The two lowest Pᵉ levels of four bosons on a centre of charge 6, by Lehmann's method

Four identical spinless bosons of unit mass and charge −1 move around a fixed charge Z = 6. In the continuum and in atomic units, H = Σᵢ(pᵢ²/2 − 6/rᵢ) + Σᵢ<ⱼ 1/rᵢⱼ. The sector Pᵉ has L = 1 and even parity, with multiplets at E₁ ≤ E₂ ≤ …. Enclose E₁ and E₂.

Bounds and ranges are rounded outwards (lower ends down, upper ends up), with c and η rounded up. Gaps and the last table's ranges come from the printed numbers.

For a large nuclear charge Z, first-order perturbation theory gives:
order as Z → ∞ | configuration | energy | at Z = 6
1 | 1s²2p3p | −(85/72)Z² + 1.4526Z | −33.78
2 | 1s²2p4p | −(37/32)Z² + 1.3226Z | −33.69
3 | 1s²2p5p | −(229/200)Z² + 1.2600Z | −33.66

Lehmann's method needs a proved count of the Pᵉ levels below some ρ. Bazley's inequality 1/r₁₂ ≥ P(P r₁₂ P)⁻¹P gives solvable Hamiltonians below H, where P projects on pairs from a set of hydrogenic and compact Slater-type orbitals. All omitted orbitals of each l are lowered to the first of them (marked ≥) and feel no repulsion, so the lowest state that uses one is infinitely degenerate, and caps every bound.
orbitals | states | cap (core + omitted orbitals) | E₁ ≥ | E₂ ≥ | E₃ ≥
no repulsion | – | – | −42.5 | −41.625 | −41.22
1s, 2p–5p | 66 | S + ≥3d, ≥3d at −37.240 | −37.240 | −37.240 | −37.240
1s, 2p–9p, 3d–4d, 4f + 9 compact | 14418 | P° + ≥10p at −34.671 | −35.082 | −34.808 | −34.689
1s, 2p–9p, 3d–4d, 4f + 14 compact | 30156 | P° + ≥10p at −34.634 | −35.040 | −34.769 | −34.650
1s, 2p–9p, 3d–4d, 4f + 25 compact | 128097 | P° + ≥10p at −34.599 | −35.004 | −34.735 | −34.618

From above, 500 Gaussians exp(−Σ aᵢⱼ rᵢ·rⱼ) times one component of u × v, with u and v linear in the rᵢ, projected on Pᵉ, give E₁ ≤ −34.94732 and E₂ ≤ −34.6793. E₁ and E₂ are at least 0.21 apart; E₂ and E₃ are at least 0.061 apart. So exactly two levels lie below ρ = −34.618.

If (H − x)(H − ρ)/(H + c) is negative on a j-dimensional trial space, with H + c > 0, at least j levels lie between x and ρ. For normalized Ritz vectors ψᵢ with values Uᵢ, the inverse is needed only on Rᵢ = (H − Uᵢ)ψᵢ, and only from above (Goerisch). Split H into kinetic and potential energy, T + V. In this sector H ≥ −35.004, so a dilation gives 0.9T + V ≥ −35.004/0.9. Hence H + c ≥ 0.1(T + 4) for c = 39.3 ≥ 0.1 × 4 + 35.004/0.9. Heat kernels then give a matrix η ≥ ⟨Rᵢ,(T + 4)⁻¹Rⱼ⟩. As (ρ + c)/0.1 ≤ 46.9, level i loses about 46.9ηᵢᵢ/(ρ − Uᵢ) while that is well below the spacings. Otherwise a higher vector's loss can drag down the levels beneath it. The proved bounds solve the whole 2×2 problem, in ball arithmetic.
15 Gaussians (2.2 s): U = −34.854, −34.588. The last isn't below ρ, so this count gives no lower bound.
50 Gaussians (10 s):
  U₁ = −34.940, ‖R₁‖² = 81.8, η₁₁ = 0.00487, proved E₁ ≥ −36.94
  U₂ = −34.6728, ‖R₂‖² = 85.3, η₂₂ = 0.00518, proved E₂ ≥ −35.545
180 Gaussians (100 s):
  U₁ = −34.9470, ‖R₁‖² = 21.4, loss ≈ 46.9 × 2.82×10⁻⁴/0.329 = 0.040, proved E₁ ≥ −34.9906
  U₂ = −34.6790, ‖R₂‖² = 21.7, loss ≈ 46.9 × 3.40×10⁻⁴/0.0610 = 0.26, proved E₂ ≥ −34.922
500 Gaussians (820 s):
  U₁ = −34.94732, ‖R₁‖² = 6.89, loss ≈ 46.9 × 2.08×10⁻⁵/0.329 = 0.0030, proved E₁ ≥ −34.95028
  U₂ = −34.6793, ‖R₂‖² = 7.04, loss ≈ 46.9 × 2.67×10⁻⁵/0.0613 = 0.020, proved E₂ ≥ −34.6996

Lower bounds with 500 Gaussians, and gaps relative to binding energies of about 0.578 and 0.310:
method | E₁ | E₂
comparison Hamiltonian | −35.004 (9.8%) | −34.735 (18%)
Lehmann without the weight 1/(H + c) | −150 (20000%) | −55.9 (6800%)
one vector, ρ = the next comparison level | −34.95176 (0.77%) | −34.6996 (6.5%)
one vector, ρ = the bound just proved for the level above | −34.95116 (0.66%) | −34.6996 (6.5%)
both vectors together | −34.95028 (0.51%) | −34.6996 (6.5%)
For E₁, moving ρ from −34.735 to −34.618 by including the higher vector narrows the gap by a factor of 1.5.

A core with L = 0 and even parity can't couple with a free boson to Pᵉ. The Pᵉ continuum starts at the lowest P° level of three bosons, which a separate calculation puts in [−34.3698, −34.3696]. The best enclosures follow, with each binding energy also written as 4.5/ν². The last two columns are the trial states', and uncertified.
i | Eᵢ | Eᵢ − E₁ | binding | ν | ⟨Σrᵢ⟩ | repulsion
1 | [−34.95028, −34.94732] | 0 | [0.5775, 0.5807] | [2.7837, 2.7915] | 5.49 | 6.419
2 | [−34.6996, −34.6793] | [0.247, 0.271] | [0.309, 0.330] | [3.69, 3.82] | 8.82 | 5.981